Choosing moments to bound the energy of 6-aminofulvene in the Hubbard model

The molecule is C₆H₇N, with the SMILES NC=C1C=CC=C1. Its seven heavy atoms, numbered in that order, have one π orbital each, and the seven bonds are 1–2–…–7 and 3–7. The Hamiltonian is H = −t Σ hᵢⱼ + Σ εᵢnᵢ + U Σ nᵢ↑nᵢ↓, where hᵢⱼ = Σσ (c†ᵢσ cⱼσ + h.c.) hops along a bond. Here t = 1 and U = 4, so energies are in units of t. The site energy εᵢ is −3.5 on nitrogen 1, and 0 elsewhere.

E₀ is the lowest energy of this finite lattice model with eight π electrons. Which of 10 families of constraints raise a lower bound on it most cheaply?

Bounds are rounded outwards (lower ones down, upper ones up). Unless stated otherwise, gaps and percentages come from the printed numbers.

The Hückel levels are −3.788, −2.083, −0.918, −0.618, 0.402, 1.618 and 1.887, so eight free electrons close a shell below a gap of 1.020, at a total of −14.81. With the interaction, the best determinant found, which breaks spin symmetry with |n↑ − n↓| up to 0.84, gives E₀ ≤ −5.7425, and a Lanczos vector of spin 0 over 1225 determinants gives E₀ ≤ −6.6485. Their difference, 0.9060, serves as the correlation energy.

A ground state makes the matrix ⟨A†B⟩ positive semidefinite for A, B in any list of operators, and has ⟨A†(Σnᵢ − 8)⟩ = 0, so the least ⟨H⟩ under these conditions is a lower bound. The first list has 1, cᵢσ, nᵢ, nᵢ↑nᵢ↓, cᵢ↑cᵢ↓, the spins Sᵢ and their adjoints. Averaging over spin rotations and the symmetry (4↔7, 5↔6) leaves 99 unknown moments, and the bound is −10.5917. No state has the optimal moments found. They make atom 3 empty, single and double with probabilities p₀ = 0.000, p₁ = 1.000 and p₂ = 0.000, for which Cauchy–Schwarz limits √(⟨h₂₃⟩² + ⟨h₃₄⟩² + ⟨h₃₇⟩²) to √(8p₁)(√p₀ + √p₂) = 0.00, yet they have √(1.610² + 0.777² + 0.777²) = 1.95.

At atom 3 the equations of motion are
  [c₃↑, H] = −c₂↑ − c₄↑ − c₇↑ + 4n₃↓c₃↑,
  [n₃↓c₃↑, H] = 4n₃↓c₃↑ − (n₃↓c₂↑ − S⁻₃c₂↓ + c†₂↓c₃↑c₃↓) − (n₃↓c₄↑ − S⁻₃c₄↓ + c†₄↓c₃↑c₃↓) − (n₃↓c₇↑ − S⁻₃c₇↓ + c†₇↓c₃↑c₃↓).
They suggest some of these 10 candidates, each taken together with adjoints, spin-rotated images and i ↔ j:
- Hubbard operators: nᵢ↓cᵢ↑ on the 7 atoms
- bond hops: c†ᵢσ cⱼσ′ on the 7 bonds
- bond pairs: cᵢσ cⱼσ′ on the 7 bonds
- spin-dressed electrons: Sᶻᵢcⱼ↑ + S⁻ᵢcⱼ↓ on the 7 bonds
- pair-dressed holes: c†ⱼ↓cᵢ↑cᵢ↓ on the 7 bonds
- electron triples: cᵢ↑cᵢ↓cⱼ↑ on the 7 bonds
- exchange operators: Sᵢ·Sⱼ on the 7 bonds
- distant charge dressings: nᵢcₖ↑ on the 8 pairs i, k two bonds apart
- distant pair dressings: c†ₖ↓cᵢ↑cᵢ↓ on the 8 pairs i, k two bonds apart
- three-site operators: the spin-½ parts of c†cc, one factor per atom, on the 8 connected triples

Each round tries every candidate left. The table gives the share of the remaining gap that it closes, and in brackets the moments that it adds. Of those that close at least 2% and a third of the round's largest share, the best per added moment is kept. A row ends when its family is kept. We stop after six rounds. Figures for sets whose bounds aren't printed use unrounded values.

candidate | round 1 | round 2 | round 3 | round 4 | round 5 | round 6
Hubbard operators | 82% (37)
bond hops | 78% (112) | 11% (103) | 9% (89) | 7% (28)
bond pairs | 54% (53) | 1% (44) | 0% (39) | 3% (12) | 3% (12) | 3% (5)
spin-dressed electrons | 0% (93) | 66% (116)
pair-dressed holes | 51% (84) | 7% (112) | 7% (168) | 15% (230) | 21% (230)
electron triples | 0% (70) | 0% (60) | 0.3% (55) | 3% (22) | 3% (22) | 2% (22)
exchange operators | 0% (53) | 0% (53) | <0.1% (53) | 0.1% (44) | 1% (50) | 1% (50)
distant charge dressings | 4% (108) | 4% (132) | 3% (213) | 14% (331) | 13% (318) | 26% (357)
distant pair dressings | 4% (99) | 2% (131) | 4% (195) | 14% (327) | 18% (321) | 30% (302)
three-site operators | 0% (458) | 15% (568) | 35% (753)

round | added | moments | largest block | seconds for the kept set | E₀ ≥ | gap/correlation energy
1 | Hubbard operators | 136 | 10 | 0.1 | −7.3396 | 76%
2 | spin-dressed electrons | 252 | 19 | 0.1 | −6.8805 | 26%
3 | three-site operators | 1005 | 46 | 3.4 | −6.7992 | 17%
4 | bond hops | 1033 | 46 | 3.8 | −6.7888 | 15%
5 | pair-dressed holes | 1263 | 55 | 4.8 | −6.7596 | 12%
6 | distant pair dressings | 1565 | 64 | 7.0 | −6.7263 | 8.6%

The spin-dressed electrons work together with the Hubbard operators: they raise the bound by under 0.001 in round 1, but by 0.4591 in round 2. Once the Hubbard operators are in, the gain from bond hops falls from 3.089 to 0.073. Leaving one family out of the final set multiplies its gap by 3.4 (Hubbard operators), 3.2 (spin-dressed electrons), 1.75 (three-site operators), 1.11 (bond hops), 1.49 (pair-dressed holes) and 1.43 (distant pair dressings).

Here are some uncertified moments of the optima found, beside the symmetry-averaged trial state's. Spin correlations are left out where the energy needn't fix them yet.

moment | round 1 | round 2 | round 6 | trial state
⟨n₁⟩ | 1.871 | 1.893 | 1.891 | 1.892
⟨n₂⟩ | 1.018 | 1.002 | 0.999 | 0.983
⟨n₃⟩ | 1.036 | 1.024 | 1.029 | 1.030
⟨n₄⟩ | 1.018 | 1.023 | 1.022 | 1.030
⟨n₅⟩ | 1.019 | 1.018 | 1.019 | 1.018
⟨n₁↑n₁↓⟩ | 0.872 | 0.894 | 0.892 | 0.893
⟨n₂↑n₂↓⟩ | 0.073 | 0.097 | 0.102 | 0.102
⟨n₃↑n₃↓⟩ | 0.136 | 0.136 | 0.138 | 0.142
⟨n₄↑n₄↓⟩ | 0.094 | 0.106 | 0.107 | 0.117
⟨n₅↑n₅↓⟩ | 0.104 | 0.107 | 0.107 | 0.113
⟨h₁₂⟩ | 0.700 | 0.615 | 0.620 | 0.629
⟨h₂₃⟩ | 1.015 | 1.164 | 1.190 | 1.294
⟨h₃₄⟩ | 0.900 | 0.764 | 0.710 | 0.623
⟨h₄₅⟩ | 1.083 | 1.157 | 1.181 | 1.291
⟨h₅₆⟩ | 1.019 | 0.849 | 0.759 | 0.663
⟨S₁·S₂⟩ | – | −0.040 | −0.038 | −0.040
⟨S₂·S₃⟩ | – | −0.399 | −0.401 | −0.447
⟨S₃·S₄⟩ | – | −0.222 | −0.162 | −0.094
⟨S₄·S₅⟩ | – | −0.460 | −0.457 | −0.493

The mean occupations per one-electron orbital, each rounded on its own, are:

level | round 1 | round 2 | round 6 | trial state
−3.788 | 1.987 | 1.978 | 1.977 | 1.977
−2.083 | 1.914 | 1.890 | 1.861 | 1.841
−0.918 | 1.675 | 1.682 | 1.672 | 1.677
−0.618 | 1.488 | 1.560 | 1.576 | 1.683
0.402 | 0.680 | 0.528 | 0.514 | 0.419
1.618 | 0.139 | 0.202 | 0.217 | 0.211
1.887 | 0.118 | 0.161 | 0.184 | 0.190

With the multipliers checked in interval arithmetic, the families kept give −6.7263 ≤ E₀ ≤ −6.6485.